Two strictly correlated electrons in a dot of 14 squares

In the continuous plane, the density ρ is constant on unit squares, listed with their lowest corners: A (0,0) 0.1, B (1,0) 0.1, C (2,0) 0.1, D (0,1) 0.15, E (1,1) 0.15, F (2,1) 0.15, G (0,2) 0.15, H (1,2) 0.4, J (2,2) 0.15, K (3,2) 0.1, L (1,3) 0.15, M (2,3) 0.1, P (1,4) 0.1, Q (2,4) 0.1. Pairs at distance d repel with w = 1/d. V is the least mean repulsion of any plan, a joint distribution of the 2 positions with density ρ.

Bounds on V are rounded outwards (lower ones down, upper ones up). Gaps come from the printed numbers.

With ∫rρ = (3.4, 4.6) and ∫r²ρ ≈ 20.63, the mean d² of a pair is at most about 2(20.63 − 32.72/2) = 8.54, which would need a fixed centre of mass. As w is falling and convex in d², V ≥ 0.342.

A plan on cell centres becomes a continuous one, with the same distances, when all particles slide together across their cells. This one gives V ≤ 0.428:
probability | cells | d² | repulsion, rounded
0.1 | AH | 5 | 0.447
0.1 | BH | 4 | 0.500
0.1 | CH | 5 | 0.447
0.05 | DJ | 5 | 0.447
0.1 | DM | 8 | 0.354
0.1 | EP | 9 | 0.333
0.05 | EQ | 10 | 0.316
0.15 | FL | 5 | 0.447
0.1 | GJ | 4 | 0.500
0.05 | GK | 9 | 0.333
0.05 | HK | 4 | 0.500
0.05 | HQ | 5 | 0.447

For a lower bound, take any plan and round each coordinate up or down at random, independently and without bias, to a mesh of spacing h. That adds a variance of h²/6 on average, so if w″ ≤ κ the repulsion rises by at most κh²/6 for each pair and axis, or κh²/3 in all. Lowering 1/d to (3c² − d²)/(2c³) for d < c makes κ = 2/c³. Whatever the plan, each cell's weight goes equally to its corners, giving node occupations m. So for any potential u on the nodes, the rounded plan costs at least the mesh bound, Σmu + min(repulsion − Σu), minimized over all their configurations. For h = 1 and c = 2.6, with an optimal u rounded:
y = 0, x = 0, 1, 2, 3: m = 0.025, 0.05, 0.05, 0.025; u = 0.011, 0.05, 0.067, 0.028
y = 1, x = 0, 1, 2, 3: m = 0.0625, 0.125, 0.125, 0.0625; u = 0.088, 0.169, 0.186, 0.105
y = 2, x = 0, 1, 2, 3, 4: m = 0.075, 0.2125, 0.2125, 0.1, 0.025; u = 0.131, 0.25, 0.271, 0.174, 0.056
y = 3, x = 0, 1, 2, 3, 4: m = 0.0375, 0.175, 0.2, 0.0875, 0.025; u = 0.114, 0.221, 0.238, 0.157, 0.039
y = 4, x = 1, 2, 3: m = 0.0625, 0.1125, 0.05; u = 0.103, 0.12, 0.076
y = 5, x = 1, 2, 3: m = 0.025, 0.05, 0.025; u = 0.018, 0.035, 0
Rounded down, Σmu is 0.3338 and the minimum is 0.0272, with particles at (1, 1) and (2, 4).

Finer meshes, with upper bounds from sliding plans across cells of side h (the best of which stands for V in gap/V), give
h | nodes | c | mesh bound | κh²/3, rounded up | V ≥ | V ≤ | gap/V | time
1 | 24 | 2.6 | 0.361 | 0.038 | 0.323 | 0.428 | 27% | 0.02 s
1/2 | 75 | 2.6 | 0.371 | 0.010 | 0.361 | 0.396 | 9.0% | 0.03 s
1/3 | 154 | 2.5 | 0.3768 | 0.0048 | 0.3720 | 0.3901 | 4.7% | 0.05 s
1/4 | 261 | 2.5 | 0.3776 | 0.0027 | 0.3749 | 0.3889 | 3.6% | 0.1 s
1/6 | 559 | 2.4 | 0.3811 | 0.0014 | 0.3797 | 0.3877 | 2.1% | 0.5 s
1/8 | 969 | 2.4 | 0.3813 | 0.0008 | 0.3805 | 0.3873 | 1.8% | 2 s

Averages over the finest plan (uncertified):
one electron in | its partner's position | distance
A, around (0.5, 0.5) | (1.9, 2.7) | 2.6
B, around (1.5, 0.5) | (1.7, 3.1) | 2.6
C, around (2.5, 0.5) | (1.3, 2.8) | 2.6
D, around (0.5, 1.5) | (2.6, 2.9) | 2.6
E, around (1.5, 1.5) | (2.0, 4.1) | 2.7
F, around (2.5, 1.5) | (0.9, 3.2) | 2.5
G, around (0.5, 2.5) | (2.8, 2.0) | 2.4
H, around (1.5, 2.5) | (2.1, 1.8) | 2.6
J, around (2.5, 2.5) | (0.3, 1.8) | 2.5
K, around (3.5, 2.5) | (1.0, 2.3) | 2.6
L, around (1.5, 3.5) | (1.8, 1.0) | 2.6
M, around (2.5, 3.5) | (0.9, 1.4) | 2.7
P, around (1.5, 4.5) | (1.9, 1.9) | 2.7
Q, around (2.5, 4.5) | (1.4, 2.0) | 2.7